Forces and potentials from energy bounds for ¹Σg⁺, ³Σu⁺ and ¹Σu⁺ in Li₂⁴⁺ beside two charges −1 (line, R = 0.8 bohr)

Two electrons move in the continuum around fixed point charges: X(1), Li(1), Li(2) and X(2) lie on a line in that order, with spacing R, where R = 0.8. In atomic units Ĥ = h₁ + h₂ + 1/r₁₂, with h = −∇²/2 + 1/r_X(1) − 3/r_Li(1) − 3/r_Li(2) + 1/r_X(2). Energies omit the Coulomb energy among the centres, −2·3/0.8 + 9/0.8 − 2·3/1.6 + 1/2.4 ≈ 0.417. The point group is D∞h, of whose rotations about the z axis only multiples of 45° are used to sort the states. In each of the sectors ¹Σg⁺ (totally symmetric), ³Σu⁺ (transforming like z) and ¹Σu⁺, the levels are E₀ ≤ E₁ ≤ …, with each multiplet counted once. What does an enclosure of E₀ prove about the exact state?

Bounds are rounded outwards (lower ones and ρ down, upper ones up), and the factor 2λ + 2c − s is rounded up. Relative widths come from the printed numbers.

Certified lower bounds on the levels of h include −7.366 (1σg), −4.247 (1σu), −1.833 (2σg), −1.133 (2σu) and −0.597 (3σu). Their sums bound the levels of Ĥ, as the repulsion is positive. Bazley's projection, 1/r₁₂ ≥ (Q r₁₂ Q)⁻¹ with Q spanned by the pairs of 43 orbitals, restores part of it:

sector | some low configurations without repulsion | Bazley's E₀ ≥ | Bazley's E₁ ≥
¹Σg⁺ | (1σg)² −14.732, 1σg 2σg −9.199, (1σu)² −8.494 | −13.110 | −8.527
³Σu⁺ | 1σg 1σu −11.613, 1σg 2σu −8.499, 1σg 3σu −7.963 | −10.530 | −8.068
¹Σu⁺ | 1σg 1σu −11.613, 1σg 2σu −8.499, 1σg 3σu −7.963 | −9.853 | −8.048

A normalized ψ of K correlated Gaussians has λ = ⟨Ĥ⟩ and r = (Ĥ − λ)ψ. Even with half its kinetic energy, h is certified to stay above −12.5. So with T the electrons' kinetic energy and any s > 0, Ĥ + c ≥ (T + s)/2 for c = 25 + s/2. Given ρ ≤ E₁ and μ ≥ ⟨r|(Ĥ + c)⁻¹|r⟩, the weighted Temple inequality bounds λ − E₀ by ε = μ(ρ + c)/(ρ − λ). Where Bazley's bound on E₀ is closer, ε is the distance to that. The part χ of ψ orthogonal to the exact state lies above ρ and has ⟨χ|Ĥ − E₀|χ⟩ ≤ ε, so ‖χ‖² ≤ b = ε/(ρ − λ) and ⟨χ|T|χ⟩ ≤ τ = 2ε + (2λ + 2c − s)b. By hydrogen's inequality ⟨χ|1/r|χ⟩ ≤ ‖χ‖‖∇χ‖, its 1/r₁₂ is at most √(bτ), and its Σ1/r over both electrons twice that. For an operator A ≥ 0, √⟨A⟩ obeys the triangle inequality, so the exact mean lies between the two values (√⟨ψ|A|ψ⟩ ± √⟨χ|A|χ⟩)², once the larger is divided by 1 − b. Each step is rounded outwards, with μ covering the rounding of λ, and each ± has one more unit in its last digit for the rounding of the root before it.

¹Σg⁺ has ρ = −8.527, s = 5 and c = 27.5. Some smaller bases give:

K | λ | μ | ε | b | τ | √(T in ψ) ± √τ | exact T
32 | −13.02631 | 0.000687 | 0.00290 | 0.000645 | 0.0213 | 2.956 ± 0.147 | [7.8, 9.7]
64 | −13.026550 | 6.54×10⁻⁵ | 0.000276 | 6.14×10⁻⁵ | 0.00203 | 2.9558 ± 0.0452 | [8.47, 9.01]
128 | −13.0265712 | 5.53×10⁻⁶ | 0.0000234 | 5.21×10⁻⁶ | 0.000172 | 2.9558 ± 0.0133 | [8.65, 8.82]

At K = 256 (88 s), λ = −13.02657277 and μ = 1.03×10⁻⁶. Rounding up, ε = 0.00000435, b = 0.00000435/4.49957277 = 9.67×10⁻⁷, τ = 2·0.00000435 + 23.95·9.67×10⁻⁷ = 3.19×10⁻⁵ and √(bτ) = 5.56×10⁻⁶.

A | mean in ψ | its root ± √(bound in χ) | exact mean | relative width
T | 8.736515 | 2.95576 ± 0.00566 | [8.703, 8.771] | 0.78%
1/r₁₂ | 1.603448 | 1.26627 ± 0.00237 | [1.597, 1.610] | 0.81%
Σ1/r_X(1) | 1.745375 | 1.32113 ± 0.00335 | [1.736, 1.755] | 1.1%
Σ1/r_Li(1) | 4.476214 | 2.11571 ± 0.00335 | [4.462, 4.491] | 0.65%

³Σu⁺ has ρ = −8.068, s = 5 and c = 27.5. Some smaller bases give:

K | λ | μ | ε | b | τ | √(T in ψ) ± √τ | exact T
32 | −10.5087 | 0.00144 | 0.0115 | 0.00472 | 0.160 | 3.355 ± 0.401 | [8.7, 14.2]
64 | −10.50923 | 0.000151 | 0.00121 | 0.000496 | 0.0168 | 3.355 ± 0.131 | [10.3, 12.2]
128 | −10.509278 | 2.46×10⁻⁵ | 0.000196 | 8.03×10⁻⁵ | 0.00272 | 3.3551 ± 0.0523 | [10.90, 11.62]

At K = 256 (80 s), λ = −10.5092850 and μ = 4.26×10⁻⁶. Rounding up, ε = 0.0000340, b = 0.0000340/2.4412850 = 1.40×10⁻⁵, τ = 2·0.0000340 + 28.99·1.40×10⁻⁵ = 0.000474 and √(bτ) = 8.15×10⁻⁵.

A | mean in ψ | its root ± √(bound in χ) | exact mean | relative width
T | 11.25683 | 3.3551 ± 0.0219 | [11.11, 11.41] | 2.7%
1/r₁₂ | 1.076137 | 1.03737 ± 0.00904 | [1.057, 1.095] | 3.5%
Σ1/r_X(1) | 1.84108 | 1.3569 ± 0.0129 | [1.806, 1.877] | 3.9%
Σ1/r_Li(1) | 4.42074 | 2.1026 ± 0.0129 | [4.36, 4.48] | 2.7%

¹Σu⁺ has ρ = −8.048, s = 5 and c = 27.5. Some smaller bases give:

K | λ | μ | ε | b | τ | √(T in ψ) ± √τ | exact T
32 | −9.7190 | 0.00284 | 0.0331 | 0.0199 | 0.675 | 3.148 ± 0.823 | [5, 17]
64 | −9.72001 | 0.000549 | 0.00639 | 0.00383 | 0.130 | 3.147 ± 0.362 | [7.7, 12.4]
128 | −9.720200 | 5.68×10⁻⁵ | 0.000661 | 0.000396 | 0.0135 | 3.147 ± 0.118 | [9.1, 10.7]

At K = 256 (75 s), λ = −9.720217 and μ = 9.30×10⁻⁶. Rounding up, ε = 0.000109, b = 0.000109/1.672217 = 6.52×10⁻⁵, τ = 2·0.000109 + 30.56·6.52×10⁻⁵ = 0.00222 and √(bτ) = 0.000381.

A | mean in ψ | its root ± √(bound in χ) | exact mean | relative width
T | 9.90546 | 3.1473 ± 0.0473 | [9.61, 10.21] | 6.1%
1/r₁₂ | 1.72102 | 1.3119 ± 0.0197 | [1.66, 1.78] | 7.0%
Σ1/r_X(1) | 1.81865 | 1.3486 ± 0.0278 | [1.74, 1.90] | 8.8%
Σ1/r_Li(1) | 4.16400 | 2.0406 ± 0.0278 | [4.05, 4.28] | 5.5%

The total energy E is E₀ ∈ [λ − ε, λ] plus the centres' own [0.4166, 0.4167]. The virial theorem gives the force on a uniform stretch, −R dE/dR = E + ⟨T⟩:

state | E | E + ⟨T⟩ | dE/dR | the frame tends to
¹Σg⁺ | [−12.6100, −12.6098] | [−3.9070, −3.8388] | [4.798, 4.884] | shrink
³Σu⁺ | [−10.0928, −10.0925] | [1.0172, 1.3175] | [−1.65, −1.27] | expand
¹Σu⁺ | [−9.3038, −9.3035] | [0.3062, 0.9065] | [−1.14, −0.38] | expand

The exact means are ordered (with chains of overlapping ones in braces) as follows.
T: ¹Σg⁺ < ¹Σu⁺ < ³Σu⁺
1/r₁₂: ³Σu⁺ < ¹Σg⁺ < ¹Σu⁺
Σ1/r_X(1): {¹Σg⁺, ¹Σu⁺, ³Σu⁺}, where ¹Σg⁺ lies below ³Σu⁺
Σ1/r_Li(1): ¹Σu⁺ < {³Σu⁺, ¹Σg⁺}